Exactly solvable pieces for the SU(4) Heisenberg model on the three-dimensional Lieb lattice

SU(4) spins, each with four colours, sit on the infinite three-dimensional Lieb lattice (a simple cubic lattice with an extra site on every bond). Its 3D cell has four sites (A, B1 to B3), and B1(0,1,0) is B1 shifted by (0,1,0) cells. Each cell's six bonds are equivalent, with J = 1: A–B1, A–B1(0,1,0), A–B2, A–B2(0,0,1), A–B3, A–B3(−1,0,0).
H = Σ J Pᵢⱼ counts each bond once, and Pᵢⱼ swaps two sites' colours. Bound the ground-state energy per site, e.

Let p be the mean of ⟨P⟩ over the bonds. There are 3/2 bonds per site, so e = (3/2)p. An operator inequality on a small piece, averaged over its symmetry copies, constrains p in any state. Minimizing e under such constraints gives a lower bound. A piece's sites are numbered as listed. The sum C of all swaps within a set equals Σ (column − row) over the boxes of its Young diagram, which has at most four rows, and subsets' diagrams combine by the Littlewood–Richardson rule. Diagrams are given by row lengths, in the order of the C terms.

Single bonds allow −1 ≤ p ≤ 1, so e ≥ −3/2, with the optimum p = −1.

Stars.
(a) On the six-arm star {A, B1, B2, B3, B1(0,1,0), B2(0,0,1), B3(−1,0,0)}, P₁₂+P₁₃+P₁₄+P₁₅+P₁₆+P₁₇ = C(1…7) − C(2…7) has minimum −3, at [2³,1] [2³] (C = −6, −3), [3,2,1,1] [3,2,1] (C = −3, 0) and [4,1³] [4,1,1] (C = 0, 3), and next −2. Its six bonds give 6p ≥ −3, which the last optimum's −6 violates.
By (a), e = (1/4)(6p) ≥ −3/4, now at p = −1/2.

Trial states give upper bounds.
A group of n sites, antisymmetrized in n colours, has P = −1 inside. Between groups of n and m sites with s colours in common, ⟨P⟩ = s/(nm).
Colour {A, B1, B2, B3(−1,0,0)} with 1,2,3,4, and repeat in every cell. Then p = (3 × (−1) + 3 × 1/4)/6 = −3/8, so e ≤ −9/16 = −0.5625.
Random colours have e = 3/8, and the trial state gains 15/16 on that.

Each row keeps the pieces above it, except in the last column. Gaps run from the exact fractions above to the −9/16 of the trial state, relative to that gain.
pieces added | inequalities kept for these pieces (the strongest for each left side) | e ≥ | gap | e ≥ from these and single bonds
single bonds | 2 | −1.5000 | 100% | −1.5000
stars | 1 | −0.7500 | 20% | −0.7500

So −0.7500 ≤ e ≤ −0.5625.

With unweighted pieces alone, the bound depends on the number of colours as follows:
colours | inequalities that decide | e ≥
2 | 6p ≥ −1 (six-arm star) | −1/4
3 | 6p ≥ −2 (six-arm star) | −1/2
4 | 6p ≥ −3 (six-arm star) | −3/4
5 | 6p ≥ −4 (six-arm star) | −1
6 | 6p ≥ −5 (six-arm star) | −5/4
8 | p ≥ −1 (bond) | −3/2